Moment hierarchy for the mixed-spin (1/2, 1) Heisenberg model on a partly triangle-decorated triakis triangular lattice, J = (1, 1, 0.3)

Spins 1/2 (A and B sites) and 1 (C sites) sit on the infinite triakis triangular lattice with an extra site joined to both ends of each bond of one kind. Its 2D cell has six sites (A, B1, B2, C1 to C3), and A(1,0) is A shifted by (1,0) cells. Each cell's 15 bonds form three symmetry classes:
class 1, J₁ = 1: A–A(1,0), A–A(0,1), A–A(1,−1) (original bonds, making a connected net)
class 2, J₂ = 1: A–C1, A–C1(0,1), A–C2, A–C2(−1,1), A–C3, A–C3(−1,0) (making a connected net)
class 3, J₃ = 0.3: A–B1, A–B1(−1,0), A–B1(0,−1), A–B2, A–B2(1,0), A–B2(0,1) (original bonds, making a connected net)
H = Σ J Sᵢ·Sⱼ counts each bond once, with ħ = 1. Bound the ground-state energy per site, e.

Bounds and proved ranges are rounded outwards (lower ends down, upper ends up). Gaps and percentages come from the printed numbers.

Let c₁, c₂, c₃ be the means of ⟨S·S⟩ over each class. Then e = 0.5 c₁ + c₂ + 0.3 c₃. Squares give a first bound. Their four-spin terms cancel by S×S = iS, and an unbonded pair is given its extreme S·S.
Let S be A's spin, and L₁ the sum over A(1,0), A(−1,0), A(0,1), A(0,−1), A(1,−1), A(−1,1), L₂ the sum over C1, C1(0,1), C2, C2(−1,1), C3, C3(−1,0) and L₃ the sum over B1, B1(−1,0), B1(0,−1), B2, B2(1,0), B2(0,1). For U = −8.62 S − 0.24 L₁ − 0.5 L₂ − 0.14 L₃ + iS×(0.49 L₁ + L₂ + 0.28 L₃) and V = 4.31 + S·(0.49 L₁ + L₂ + 0.28 L₃),
  0 ≤ U†·U + V² = 74.3044 + 16.3337 S·L₁ + 32.48 S·L₂ + 9.4976 S·L₃ + 0.237675 L₁² + 0.975 L₁·L₂ + 0.273 L₁·L₃ + L₂² + 0.56 L₂·L₃ + 0.0784 L₃².
On average S·L₁ = 6c₁, S·L₂ = 6c₂, S·L₃ = 6c₃, L₁² ≤ 9 + 12c₁, L₁·L₂ ≤ 15 + 6c₂, L₁·L₃ ≤ 6 + 12c₃, L₂² ≤ 42, L₂·L₃ ≤ 18 and L₃² ≤ 12, so 100.8543 c₁ + 200.73 c₂ + 60.2616 c₃ ≥ −145.727275.
Multiplying by 0.004982 gives e ≥ −0.72602 + R, with the remainder R = −0.00246 c₁ − 0.00004 c₂ − 0.00023 c₃ (rounded away from zero). Since c₁ ≤ 1/4, c₂ ≤ 1/2 and c₃ ≤ 1/4, R ≥ −0.0007. So e ≥ −0.7268.

Any state bounds e from above. These repeat a unit along the given cell vectors, perhaps with commuting or disjoint gates on top, so that interval arithmetic can evaluate them on the infinite lattice.
optimized unit | repeated by | e ≤
six unentangled spins | (1,0) (0,1) | −0.45 + 10⁻⁶
six spins with 15 commuting gates exp(−iθSᶻSᶻ), one a bond, in local axes | (1,0) (0,1) | −0.5491
one 12-site cluster | (1,0) (1,−2) | −0.5162
one 11-site and seven 1-site clusters joined by three 3-site gates | (1,1) (1,−2) | −0.5438

The matrix ⟨P†Q⟩ over any list of operators is positive semidefinite in every state. A ground state averaged over symmetries keeps its energy, so entries can be equated under translations and 12 point operations, and many vanish or coincide by spin symmetries and time reversal. Optimizing over the remaining entries, or moments, is a semidefinite program, whose dual certificate is verified in interval arithmetic. Lists are centred on A, B1 and C1, with 1 included, and reach is the sum of an operator's sites' distances from the centre, in bonds. For example, with A, A(1,0), C1 as sites 0 to 2, the matrix's real part, summed over components, includes
P \ Q | S₀ | S₁ | S₂ | iS₀×S₁ | iS₀×S₂
S₀ | 3/4 | c₁ | c₂ | −c₁ | −c₂
S₁ | c₁ | 3/4 | ⟨S₁·S₂⟩ | c₁ | 0
S₂ | c₂ | ⟨S₁·S₂⟩ | 2 | 0 | c₂
iS₀×S₁ | −c₁ | c₁ | 0 | 3/8 − (1/2)c₁ | (1/2)⟨S₁·S₂⟩
iS₀×S₂ | −c₂ | 0 | c₂ | (1/2)⟨S₁·S₂⟩ | 1 − (1/2)c₂

rung | operators added (how many at each centre) | moments | e ≥ | relative gap to −0.5491 | uncertified c₁, c₂, c₃ | seconds
1 | Sᵢ to reach 1 (19+4+3) | 19 | −1.0748 | 96% | 0.75, −1.22, −0.75 | <0.1
2 | Sᵢ to reach 3 (163+112+97) | 187 | −1.0748 | 96% | 0.75, −1.22, −0.75 | 0.5
3 | Sᵢ·Sⱼ on bonds to reach 4 (174+93+71) | 548 | −0.7674 | 40% | 0.15, −0.72, −0.39 | 1
4 | Sᵢ×Sⱼ on bonds to reach 3 (114+51+35) | 964 | −0.6283 | 14% | 0.16, −0.63, −0.26 | 5
5 | rank-2 SᵢSⱼ on bonds to reach 4 (174+93+71) | 1258 | −0.6283 | 14% | 0.16, −0.63, −0.26 | 8
6 | Sᵢ·Sⱼ on bonds to reach 6 (396+270+233); Sᵢ×Sⱼ on bonds to reach 5 (300+192+161); rank-2 SᵢSⱼ on bonds to reach 6 (396+270+233) | 2906 | −0.6283 | 14% | 0.16, −0.63, −0.26 | 85
Rank 2 is the symmetric traceless part of the tensor product. The levels of a six-arm star require 6c₂ ≥ −3.5, but rungs 1, 2, 3, 4, 5 and 6 have −7.32, −7.32, −4.32, −3.78, −3.78 and −3.78.

Starting from rung 5's −0.6283, each group of operators is either dropped or extended by one shell, and the extensions' gains were used to choose rung 6:
operators | e ≥ if dropped | next reach (how many) | moments | e ≥ if extended
Sᵢ | −0.6521 | not run | – | –
Sᵢ·Sⱼ on bonds | −0.6283 | 5 (300+192+161) | 1564 | −0.6283
Sᵢ×Sⱼ on bonds | −0.6521 | 4 (174+93+71) | 1258 | −0.6283
rank-2 SᵢSⱼ on bonds | −0.6283 | 5 (300+192+161) | 2176 | −0.6283
Adding Sᵢ·Sⱼ on bonds gained 0.3074 at first, but none of that is lost by dropping them now.

Rung 4 raises the −0.7268 worked out above to −0.6283, with a separate certificate that isn't printed. So −0.6283 ≤ e ≤ −0.5491, which is 0.0991 to 0.1783 below the unentangled state's −0.45. Minimizing and maximizing a mean under rung 5 and e ≤ −0.5491 bounds it too.
symmetry-averaged mean | rung 6, uncertified | best trial state | proved range
c₁ | 0.159 | 0.176 | ≥ −0.077
c₂ | −0.629 | −0.570 | −0.645 to −0.457
c₃ | −0.263 | −0.225 | −0.336 to 0.014
S·S on A–C1(1,0) (2 steps) | −0.431 | not run | −0.674 to 0.258
S·S on A–B1(1,−1) (2 steps) | −0.236 | not run | ≥ −0.460
S·S on A–C1(2,0) (3 steps) | −0.454 | not run | −0.666 to 0.458
S·S on A–B1(2,−1) (3 steps) | −0.239 | not run | not run

At other values of J₃, rung 5 and a state with commuting gates, its repeating unit and angles chosen afresh for each row, give these bounds, beside the rung's uncertified means:
J₃ | e ≥ | e ≤ | relative gap | c₁ | c₂ | c₃ | S·S on A–C1(1,0)
−0.3 | −0.6185 | −0.5456 | 13% | 0.15 | −0.63 | 0.22 | −0.42
−0.1 | −0.5744 | −0.5057 | 14% | 0.14 | −0.62 | 0.22 | −0.40
0.1 | −0.5772 | −0.5061 | 14% | 0.14 | −0.62 | −0.25 | −0.41
0.5 | −0.6821 | −0.5959 | 14% | 0.17 | −0.63 | −0.28 | −0.45
0.7 | −0.7383 | −0.6456 | 14% | 0.18 | −0.63 | −0.29 | −0.47
1.1 | −0.8560 | −0.7511 | 14% | 0.20 | −0.62 | −0.30 | −0.49